16 free fermions in a polyomino of 13 squares

· · A B ·
· · C D ·
E F G H I
J K L M ·

A to M are unit squares. Spinless fermions fill the lowest 16 levels λₙ of the continuum −∇² in their union, which has hard walls. Bound each level and the total energy. Which particle numbers close a shell?

Bounds, including those on the gaps between levels, are rounded outwards (lower ones down, upper ones up). Gaps and percentages come from the printed bounds.

With area 13, the Li–Yau bound on the sum is 2π×16²/13 ≥ 123.7. Cutting the region into rectangles, and freeing each side that isn't entirely wall, lowers every level. A rectangle's levels are π² times the sum of (half-waves/length)² along x and y:

piece | size | hard on | levels/π²
ABCD | 2×2 | left, right, top | (1/2)² + (1/4)² = 5/16; (1/2)² + (3/4)² = 13/16; 1 + (1/4)² = 17/16; 1 + (3/4)² = 25/16; too high: (1/2)² + (5/4)² = 29/16
EFGHJKLM | 4×2 | left, bottom | (1/8)² + (1/4)² = 5/64; (3/8)² + (1/4)² = 13/64; (5/8)² + (1/4)² = 29/64; (1/8)² + (3/4)² = 37/64; (3/8)² + (3/4)² = 45/64; (7/8)² + (1/4)² = 53/64; (5/8)² + (3/4)² = 61/64; (7/8)² + (3/4)² = 85/64; (9/8)² + (1/4)² = 85/64; (1/8)² + (5/4)² = 101/64; (3/8)² + (5/4)² = 109/64; too high: (9/8)² + (3/4)² = 117/64
I | 1×1 | right, bottom, top | (1/2)² + 1 = 5/4; too high: (3/2)² + 1 = 13/4

Hard partitions raise every level:

piece | size | levels/π²
ABCDGHLM | 2×4 | (1/2)² + (1/4)² = 5/16; (1/2)² + (1/2)² = 1/2; (1/2)² + (3/4)² = 13/16; 1 + (1/4)² = 17/16; (1/2)² + 1 = 5/4; 1 + (1/2)² = 5/4; 1 + (3/4)² = 25/16; (1/2)² + (5/4)² = 29/16; 1 + 1 = 2; (3/2)² + (1/4)² = 37/16; (1/2)² + (3/2)² = 5/2; (3/2)² + (1/2)² = 5/2; too high: 1 + (5/4)² = 41/16
EFJK | 2×2 | (1/2)² + (1/2)² = 1/2; (1/2)² + 1 = 5/4; 1 + (1/2)² = 5/4; 1 + 1 = 2; (1/2)² + (3/2)² = 5/2; (3/2)² + (1/2)² = 5/2; too high: 1 + (3/2)² = 13/4
I | 1×1 | 1 + 1 = 2; too high: 1 + 2² = 5

Crouzeix–Raviart levels μₙ on triangles of diameter at most h give 1/λₙ ≤ 1/μₙ + (0.1893h)² (Liu). This proves λ₁₈ ≥ 23.5, which lets the Lehmann–Goerisch method turn 17 piecewise polynomial Ritz functions into lower bounds. Level by level, there are four lower bounds and two upper ones:

n | ≥ cut | ≥ enclosing 5×4 box | ≥ Liu | ≥ Lehmann | ≤ Ritz | ≤ partitioned
1 | 0.77 | 1.01 | 2.28 | 2.3042 | 2.3043 | 3.09
2 | 2.00 | 2.19 | 3.73 | 3.7518 | 3.7519 | 4.94
3 | 3.08 | 2.86 | 4.82 | 4.8514 | 4.8515 | 4.94
4 | 4.47 | 4.04 | 6.90 | 6.9782 | 6.9784 | 8.02
5 | 5.70 | 4.16 | 7.76 | 7.8466 | 7.8467 | 10.49
6 | 6.93 | 5.94 | 9.81 | 9.9336 | 9.9337 | 12.34
7 | 8.01 | 6.02 | 10.69 | 10.8078 | 10.8079 | 12.34
8 | 8.17 | 6.93 | 11.71 | 11.8391 | 11.8393 | 12.34
9 | 9.40 | 7.13 | 12.19 | 12.3291 | 12.3292 | 12.34
10 | 10.48 | 8.78 | 13.43 | 13.6235 | 13.6237 | 15.43
11 | 12.33 | 9.10 | 14.56 | 14.8095 | 14.8098 | 17.89
12 | 13.10 | 10.26 | 16.19 | 16.4422 | 16.4424 | 19.74
13 | 13.10 | 10.48 | 17.46 | 17.7393 | 17.7400 | 19.74
14 | 15.42 | 11.44 | 17.74 | 18.0345 | 18.0350 | 19.74
15 | 15.57 | 11.86 | 19.35 | 19.7391 | 19.7393 | 22.83
16 | 16.80 | 12.33 | 21.47 | 21.9132 | 21.9188 | 24.68

Below, bracketing sums the cut and partitioned columns, and the finer Liu row and the last row sum theirs. The other rows are separate runs. Rows with a polynomial degree use Lehmann–Goerisch and Ritz, on meshes that are plain or graded towards the re-entrant corners. Liu's totals are compared with the last upper bound.

method | size | total ≥ | total ≤ | gap/upper | time
bracketing | 3 and 3 pieces | 145 | 221 | 34% | –
Liu, h = 0.50 | 294 edges | 157.7 | – | 18% | 30 ms
Liu, h = 0.13 | 4920 edges | 190.0 | – | 1.5% | 0.4 s
degree 2 | 87 functions | no bound, as Ritz value 17 is 26.52 | 209.0 | – | 4 ms
degree 3 | 208 functions | 182 | 194 | 6.2% | 20 ms
degree 3, graded | 514 functions | 186.5 | 193.5 | 3.6% | 30 ms
degree 5, graded | 2346 functions | 192.9431 | 192.9519 | 0.0046% | 0.1 s

With λ₁₇ ≥ 22.8170, the lower bounds' mean spacing is 1.28. The widest proved gaps follow 15 particles (at least 2.17, or 1.7 spacings), three particles (at least 2.12, or 1.7 spacings) and five particles (at least 2.08, or 1.6 spacings). Even the narrowest, after 13 particles, is at least 0.29, so all 16 levels are simple.